Contact forces on a line: energy bounds for AAB, AAAB, AAAAB and AAAAAB with masses 2 : 3

Particles on a continuous line, at zero total momentum, have H = Σpᵢ²/2mᵢ − Σgᵢⱼ δ(xᵢ − xⱼ), with ħ = 1, masses m_A = 2 and m_B = 3, and couplings g_AA = −1 and g_AB = 4. Like particles are bosons. Bound the bottom E of the spectrum of AAB, AAAB, AAAAB and AAAAAB, and test its stability.

Bounds given as decimals are rounded outwards (lower ones down, upper ones up), and decimal values of ε down. Percentages come from the printed numbers.

Pairs. If the kinetic energy is shared out as Σaᵢⱼpᵢⱼ², with pᵢⱼ conjugate to xᵢ − xⱼ, each attractive pair contributes at least −g²/4a. With μ the reduced mass, the naive a = 1/[2μ(N − 1)], for N particles, drops the pairs' overall motion, and Hall and Post's a = (mᵢ + mⱼ)/(2μΣm) does not. Their optimized version also mixes spectators' momenta into each pᵢⱼ (particles are numbered alphabetically). Percentages are gaps to the best upper bound, relative to its size.
For AAB, the attractive pairs AB get a = 5/24 and E ≥ 2 × (−96/5) = −192/5 (125%), or a = 25/84 and E ≥ 2 × (−336/25) = −672/25 (57%). With p₁₃ = (p₁ − p₃)/2 − (30/103)p₂, the shares can be a = 0.39925, rounded down, and E ≥ −20.04 (17%).
For AAAB, the attractive pairs AB get a = 5/36 and E ≥ 3 × (−144/5) = −432/5 (288%), or a = 25/108 and E ≥ 3 × (−432/25) = −1296/25 (133%). With p₁₄ = (p₁ − p₄)/2 − (17/56)(p₂ + p₃), the shares can be a = 0.3865, rounded down, and E ≥ −31.05 (39%).
For AAAAB, the attractive pairs AB get a = 5/48 and E ≥ 4 × (−192/5) = −768/5 (494%), or a = 25/132 and E ≥ 4 × (−528/25) = −2112/25 (227%). With p₁₅ = (p₁ − p₅)/2 − (59/188)(p₂ + p₃ + p₄), the shares can be a = 0.37739, rounded down, and E ≥ −42.40 (64%).
For AAAAAB, the attractive pairs AB get a = 1/12 and E ≥ 5 × (−48) = −240 (766%), or a = 25/156 and E ≥ 5 × (−624/25) = −624/5 (350%). With p₁₆ = (p₁ − p₆)/2 − (67/208)(p₂ + p₃ + p₄ + p₅), the shares can be a = 0.3698, rounded down, and E ≥ −54.09 (95%).

Orderings. Cut space into the orderings of the particles, and split each contact's g into shares y and y′ for the two orderings that meet there. In one ordering, give the particles numbers u that step up by y from left to right. Completing the squares |∂ᵢΨ + 2mᵢuᵢΨ|², with Σmu shifted to 0, absorbs those shares and leaves the energy ε = −2[Σmu² − (Σmu)²/Σm], so E ≥ min ε. One choice is y = g/2. Another is Barta's, 2mᵢuᵢ = −∂ᵢ ln ψ for ψ = exp(−Σκᵢⱼ|xᵢ − xⱼ|) with κ = μg, and then ε is ψ's local energy. Mirror images are counted together.
For AAB, κ = −1 (AA) and 24/5 (AB).
ordering | ε for y = g/2 | 2mu from ψ | its ε
AAB | −11 | −19/5, −29/5, 48/5 | −1369/50
ABA | −32 | −19/5, 0, 19/5 | −361/50
Halving is limited by ABA, where u = (0, 2, 4) and E ≥ −2[44 − 14²/7] = −32 (87%). Barta's choice is limited by AAB, and gives E ≥ −1369/50 (60%).
For AAAB, κ = −1 (AA) and 24/5 (AB).
ordering | ε for y = g/2 | 2mu from ψ | its ε
AAAB | −11 | −14/5, −24/5, −34/5, 72/5 | −1346/25
AABA | −39 | −14/5, −24/5, 24/5, 14/5 | −338/25
Halving is limited by AABA, where u = (0, −1/2, 3/2, 7/2) and E ≥ −2[127/4 − (21/2)²/9] = −39 (75%). Barta's choice is limited by AAAB, and gives E ≥ −1346/25 (142%).
For AAAAB, κ = −1 (AA) and 24/5 (AB).
ordering | ε for y = g/2 | 2mu from ψ | its ε
AAAAB | −130/11 | −9/5, −19/5, −29/5, −39/5, 96/5 | −2237/25
AAABA | −445/11 | −9/5, −19/5, −29/5, 48/5, 9/5 | −29
AABAA | −50 | −9/5, −19/5, 0, 19/5, 9/5 | −221/25
Halving is limited by AABAA, where u = (0, −1/2, 3/2, 7/2, 3) and E ≥ −2[199/4 − (33/2)²/11] = −50 (93%). Barta's choice is limited by AAAAB, and gives E ≥ −2237/25 (246%).
For AAAAAB, κ = −1 (AA) and 24/5 (AB).
ordering | ε for y = g/2 | 2mu from ψ | its ε
AAAAAB | −190/13 | −4/5, −14/5, −24/5, −34/5, −44/5, 24 | −674/5
AAAABA | −526/13 | −4/5, −14/5, −24/5, −34/5, 72/5, 4/5 | −1354/25
AAABAA | −694/13 | −4/5, −14/5, −24/5, 24/5, 14/5, 4/5 | −346/25
Halving is limited by AAABAA, where u = (0, −1/2, −1, 1, 3, 5/2) and E ≥ −2[36 − 11²/13] = −694/13 (93%). Barta's choice is limited by AAAAAB, and gives E ≥ −674/5 (386%).

Best shares. Maximizing min ε, with y + y′ ≥ g at each contact, is a convex problem, whose solution is rounded here. The last column compares its multipliers with the orderings' probabilities in the best one-term trial state, each rounded so that they add up to 1. For AAB:
ordering | y | ε | probability
AAB | −0.5, 2.5 | −17.86 | 0.608 / 0.511
ABA | 1.5, 1.5 | −18.00 | 0.392 / 0.489
So E ≥ −18.00, and with six decimals in y, E ≥ −17.92 (4.9%, 0.05 s).
For AAAB:
ordering | y | ε | probability
AAAB | −0.5, −0.5, 2.89 | −24.85 | 0.407 / 0.264
AABA | −0.5, 2, 1.11 | −24.86 | 0.593 / 0.736
So E ≥ −24.86, and with six decimals in y, E ≥ −24.85 (12%, 0.01 s).
For AAAAB:
ordering | y | ε | probability
AAAAB | −0.39, −0.5, −0.5, 3.17 | −30.52 | 0.291 / 0.123
AAABA | −0.5, −0.5, 2.39, 0.83 | −30.59 | 0.455 / 0.498
AABAA | −0.5, 1.61, 1.61, −0.5 | −30.60 | 0.254 / 0.379
So E ≥ −30.60, and with six decimals in y, E ≥ −30.57 (18%, 0.02 s).
For AAAAAB:
ordering | y | ε | probability
AAAAAB | 0, −0.46, −0.5, −0.5, 3.38 | −35.18 | 0.215 / 0.053
AAAABA | −0.5, −0.5, −0.5, 2.68, 0.62 | −35.12 | 0.361 / 0.316
AAABAA | −0.5, −0.5, 2, 1.32, −0.5 | −35.24 | 0.424 / 0.631
So E ≥ −35.24, and with six decimals in y, E ≥ −35.18 (27%, 0.02 s).

Upper bounds. The state exp(−Σ c × gap between neighbours) is continuous if each rate c depends only on the two groups that the gap separates, and an ordering then has weight Π1/c, as does its mirror image.
For AAB, ψ has c = 19/5 (A|AB) and 48/5 (B|AA), and the weighted mean of its ε gives E ≤ −1387/86. Rates (4.6, 8.8) give −16.90, and a sum of six such terms gives −17.08 (0.3 s).
For AAAB, ψ has c = 14/5 (A|AAB), 72/5 (B|AAA) and 38/5 (AA|AB), and the weighted mean of its ε gives E ≤ −20.08. Rates (4.3, 12, 8.5) give −22.07, and a sum of six such terms gives −22.28 (0.6 s).
For AAAAB, ψ has c = 9/5 (A|AAAB), 96/5 (B|AAAA), 28/5 (AA|AAB) and 57/5 (AB|AAA), and the weighted mean of its ε gives E ≤ −21.96. Rates (3.7, 15, 7.9, 12) give −25.39, and a sum of six such terms gives −25.84 (1.6 s).
For AAAAAB, ψ has c = 4/5 (A|AAAAB), 24 (B|AAAAA), 18/5 (AA|AAAB), 76/5 (AB|AAAA) and 42/5 (AAA|AAB), and the weighted mean of its ε gives E ≤ −958/43. Rates (3, 18, 7, 14, 11) give −27.21, and a sum of six such terms gives −27.72 (3.7 s).

Result. The same method bounds the fragments, whose energies are the break-up thresholds. For AAB, −17.92 ≤ E ≤ −17.08. The thresholds obey E(AB) ≥ −48/5 and E(AA) ≥ 0, so AAB is stable by at least 7.4. For AAAB, −24.85 ≤ E ≤ −22.28. The thresholds obey E(AAB) ≥ −17.92, E(AB) + E(AA) ≥ −9.60 and E(AAA) ≥ 0, so AAAB is stable by at least 4.3. For AAAAB, −30.57 ≤ E ≤ −25.84. The thresholds obey E(AAAB) ≥ −24.85, E(AAB) + E(AA) ≥ −17.92, E(AAA) + E(AB) ≥ −9.60 and E(AAAA) ≥ 0, so AAAAB is stable by at least 0.99. For AAAAAB, −35.18 ≤ E ≤ −27.72. The thresholds obey E(AAAAB) ≥ −30.57, E(AAAB) + E(AA) ≥ −24.85, E(AAB) + E(AAA) ≥ −17.92 and E(AAAA) + E(AB) ≥ −9.60, and the rest are no lower than the last, so stability is not proved.